Bosons with density-assisted hopping on the ABAB chain at filling 1

Each site of the infinite ABAB chain (sites of two types alternate) holds any number of bosons, n = b†b. An A site (1/2 of all) has 2 neighbours, and a B site has 2 neighbours.
H = −Σ_⟨ij⟩ K_ij + Σ u_i, with K_ij = b_i†b_j + (1/8)b_i†(n_i + n_j)b_j + h.c. and u = n(n − 1), to which B sites add (2/3)n.
Bound e, the lowest energy per site at mean density ⟨n⟩ = 1.

Bounds and percentage ranges are rounded outwards (lower ends down, upper ends up), and the tail's coefficients down. Gaps and other percentages come from the printed numbers.

Anderson's bound writes H as a sum of overlapping cluster Hamiltonians h, each at least its lowest level. A chemical potential handles the density: replacing u by v = u + n shifts e by 1. Each h conserves N = Σ n, so small N can be diagonalized (levels at or near the minimum are rounded down, to certified floors). For the tail of large N, h is bounded by a sum of one-site floors, since K_ij ≤ κ_i + κ_j with κ = (7/8)n + ¼n².
A bond, from A to B, has h = −K₁₂ + ½v₁ + ½v₂. On |0, 2⟩, |1, 1⟩, |2, 0⟩ it is [8/3, −(9/8)√2, 0; −(9/8)√2, 4/3, −(9/8)√2; 0, −(9/8)√2, 2]. For N = 0…4 the lowest levels are 0, −0.347, −0.4871, −0.39, −0.05. For whole n the floor is 0.25n² − 0.875n ≥ 0.6n − 2.175 on A and 0.25n² − (13/24)n ≥ 0.6n − 77/60 on B, so h ≥ 0.6N − 83/24, which is at least −0.4584 from N = 5 on. So e ≥ −1 − 0.4871 ≥ −1.488.

For the star of bonds around an A site, let h be 0.34u + 0.25n at the centre, plus the mean of 0.23u + 0.4n − 0.58K over its 2 neighbours. For N = 0…7 the lowest levels are 0, −0.147, −0.212, −0.2216, −0.178, −0.084, 0.062, 0.259. For whole n the floor is 0.195n² − 0.5975n ≥ 0.2n − 0.815 on the centre and 0.0425n² − 0.092084n ≥ 0.2n − 0.49376 on each of 2 tips, so h ≥ 0.2N − 1.80252, which is at least −0.2026 from N = 8 on.
For the star of bonds around a B site, let h be 0.77u + 0.54n at the centre, plus the mean of 0.66u + 0.69n − 1.42K over its 2 neighbours. For N = 0…8 the lowest levels are 0, −0.366, −0.619, −0.7468, −0.738, −0.589, −0.299, 0.135, 0.712. For whole n the floor is 0.415n² − 0.95917n ≥ 0.46n − 1.17834 on the centre and 0.1525n² − 0.60625n ≥ 0.46n − 1.82625 on each of 2 tips, so h ≥ 0.46N − 4.83084, which is at least −0.6909 from N = 9 on.
The stars add up to H with u replaced by u + 0.94n, so e ≥ −0.94 + 1/2 × (−0.2216) + 1/2 × (−0.7468) ≥ −1.425.

Trial states bound e from above. The best Gutzwiller product of one-site states that was found has probabilities P(0), P(1), … ≈ 0.248, 0.473, 0.228, 0.046, 0.005, <0.001, … with |⟨b⟩| = 1.02 on A, and 0.338, 0.452, 0.176, 0.031, 0.003, <0.001, … with |⟨b⟩| = 0.94 on B. From its unrounded amplitudes, on-site energy 0.9954 and hopping −2.3137 give e ≤ −1.318. Products of clusters of 2 sites, holding 1/2 of the bonds, give −1.327. Matrix-product states of bond dimension 2, 4, 8 and 12 give −1.353, −1.358, −1.358 and −1.359.

In the table, a cluster's bonds first have equal weights within a class, each with its share of its ends. Then each u, n and bond gets its own weight. The chemical potential is optimized for every entry. Sectors up to the listed N are certified one by one, on symmetric states, which hold the lowest level by Perron–Frobenius. An asterisk means that the tail's floor is reached, so a higher N could do better. Gaps from the reweighted bounds to −1.359 are relative to T = 2.26, the size of the hopping energy in the matrix-product state.
clusters | sites | N ≤ | states in the largest sector | e ≥ (equal) | e ≥ (reweighted) | gap | seconds
bonds | 2 | 24 | 25 | −1.488 | −1.488 | 5.7% | 0.07
stars | 3, 3 | 10 | 36 | −1.429 | −1.424 | 2.9% | 0.3
4 consecutive sites | 4 | 13 | 560 | −1.405 | −1.402 | 1.9% | 0.6
5 consecutive sites | 5, 5 | 19 | 4455 | −1.392 | −1.387 | 1.2% | 3
6 consecutive sites | 6 | 23 | 98280 | −1.385 | −1.380 | 0.93% | 68
7 consecutive sites | 7, 7 | 17 | 50556 | −1.384* | −1.378* | 0.84% | 12

For the 7 consecutive sites, leaving the weights of n, of u or of the bonds unoptimized gives −1.379, −1.381 or −1.380. With all weights free, also making equivalent sites agree on every P(n) up to n = 4 gives −1.376. Thus −1.376 ≤ e ≤ −1.359, and the Gutzwiller bound is too high by 1.8% to 2.6% of T.

With the hopping scaled by s, using reweighted 4 consecutive sites:
s | e ≥ | Gutzwiller e ≤ | its largest |⟨b⟩|
1/4 | 0.141 | 0.230 | 0.80
1/2 | −0.316 | −0.216 | 0.97
3/4 | −0.846 | −0.750 | 1.01
5/4 | −1.970 | −1.904 | 1.02
As e is concave in s, the true hopping energy at s = 1 is at least (−1.97 + 1.359)/0.25 = −2.444 and at most (−1.359 + 0.316)/0.5 = −2.086.